Can H₉⁸⁺ as a centred hexagonal bipyramid hold together at any size?

Nucleus 1 (charge 1) is at (0,0,0); nuclei 2–7 (charge 1) are at height z = 0, a from the z axis, at azimuths 0°, 60°, …, 300°; nucleus 8 (charge 1) is at (0,0,a); nucleus 9 (charge 1) is at (0,0,−a). They are held fixed. An electron in ℝ³, at distances r₁, …, r₉ from them, has H = −½Δ − 1/r₁ − … − 1/r₉ in atomic units. Does its ground energy E(a), plus the nuclear repulsion, ever fall below hydrogen's −0.5? If the charges are multiplied by t, below which t* does some size fall under the scaled atom's −0.5t²?

Bounds are rounded outwards (lower ones down, upper ones up), with coefficients of −1/a² rounded up and sizes after "up to" rounded down. The gap comes from the printed bounds.

The point group D₆h makes the sites within {2–7} and {8,9} equivalent. The repulsion is u/a with u = 14/1 + 12/1.41 + 6/1.73 + 4/2, which with exact distances is between 27.9 and 28.0. So H₉⁸⁺ can be bound only where B = a(−0.5 − E) exceeds u.

Large a. For any vector field F, ‖∇ψ + Fψ‖² ≥ 0 shows that E is above the least value of W = potential + ½div F − ½F². Take F radial, of size Z(1 − r²/(0.5a)²), within 0.5a of each nucleus Z, and zero elsewhere. There the other charges Z′, at distances xa, attract by at most Φ/a + Gr/a², with Φ = Σ Z′/x and G = Σ Z′/(x(x − 0.5)). So W ≥ −Z²/2 − Φ/a − Gr/a² + (Z²r²/2 − 2Zr)/(0.5a)². Minimizing over r leaves −Z²/2 − Φ/a − (2 + 0.25G/Z)²/(0.5a²). Outside, W is harmonic, and it jumps up on leaving a sphere, so it is no lower. With exact distances and Φ and G rounded up, E is above the least of these:
site 1: Φ = 8/1 ≈ 8 and G = 8/(1×0.5) ≈ 16, giving −0.5 − 8/a − 72/a²;
site 2: Φ = 3/1 + 2/1.41 + 2/1.73 + 1/2 ≈ 6.07 and G = 3/(1×0.5) + 2/(1.41×0.914) + 2/(1.73×1.23) + 1/(2×1.5) ≈ 8.82, giving −0.5 − 6.07/a − 35.4/a²;
site 8: Φ = 1/1 + 6/1.41 + 1/2 ≈ 5.75 and G = 1/(1×0.5) + 6/(1.41×0.914) + 1/(2×1.5) ≈ 6.98, giving −0.5 − 5.75/a − 28.1/a².

Small a. E rises with a (Lieb–Simon) from the united atom's −40.5, so B ≤ u up to a = 27.9/40 ≥ 0.69. Birman–Schwinger floors carry that on. They keep 2 shells of Sturmians a site, and overstate the attraction by giving all later shells the next one's strength, 1/3:
E(0.69) ≥ −10.8 covers a ≤ 27.9/10.3, so up to 2.7.
E(2.7) ≥ −6.73 covers a ≤ 27.9/6.23, so up to 4.4.
From 4.4 on, the large-a formula gives B ≤ 24.4 ≤ 27.9. So no size of this H₉⁸⁺ is bound. With 1 shell the steps only get to 2.3. It takes 2 steps with 2 shells (20 ms) and 2 steps with 3 shells (30 ms).

Charges times t, at size a/t, have t² times the energy and t³ times the repulsion, so t* = sup B/u. (Below it the cluster beats one atom and bare nuclei, though it may still break up in other ways.) The floors below use 18 shells, or where starred Neumann bracketing with a sphere around each nucleus. Between rows E rises, and a²E lies above its chord, being a minimum of functions linear in a. That gives a ceiling on B throughout the stretch from the row before. The last column, from Gaussians, is uncertified.
a | E ≥ | B ≤ | B ≤, throughout | B ≈
0.5 | −13.09 | 6.30 | 6.55 | 6.29
1 | −7.818 | 7.32 | 7.32 | 7.32
1.5 | −5.641 | 7.72 | 7.72 | 7.71
2 | −4.445 | 7.89 | 7.89 | 7.89
2.5 | −3.689 | 7.98 | 7.98 | 7.97
3 | −3.170 | 8.01 | 8.02 | 8.00
4 | −2.507 | 8.03 | 8.06 | 8.02
5 | −2.106 | 8.03 | 8.06 | 8.01
6 | −1.841 | 8.05 | 8.07 | 8.00
8 | −1.514 | 8.12 | 8.16 | 8.00
10 | −1.325 | 8.25 | 8.27 | 8.00
12 | −1.206 | 8.48 | 8.48 | 8.00
15 | −1.101 | 9.02 | 9.02 | 8.00
20 | −1.028 | 10.56 | 10.56 | 8.00
25 | −0.9071* | 10.18 | 10.57 | 8.00
30 | −0.8271* | 9.82 | 10.18 | 8.00
Beyond 30, the large-a formula gives B ≤ 10.4. At a = 4 a Sturmian trial function has E ≤ −2.5, so B reaches 8. The ceiling 10.57 comes from 20 ≤ a ≤ 25, where B is really about 8.00, so most of the slack there is in the floors. So 8/28 ≤ t* ≤ 10.57/27.9, or t* is in [0.285, 0.379], a gap of 33% of the lower end.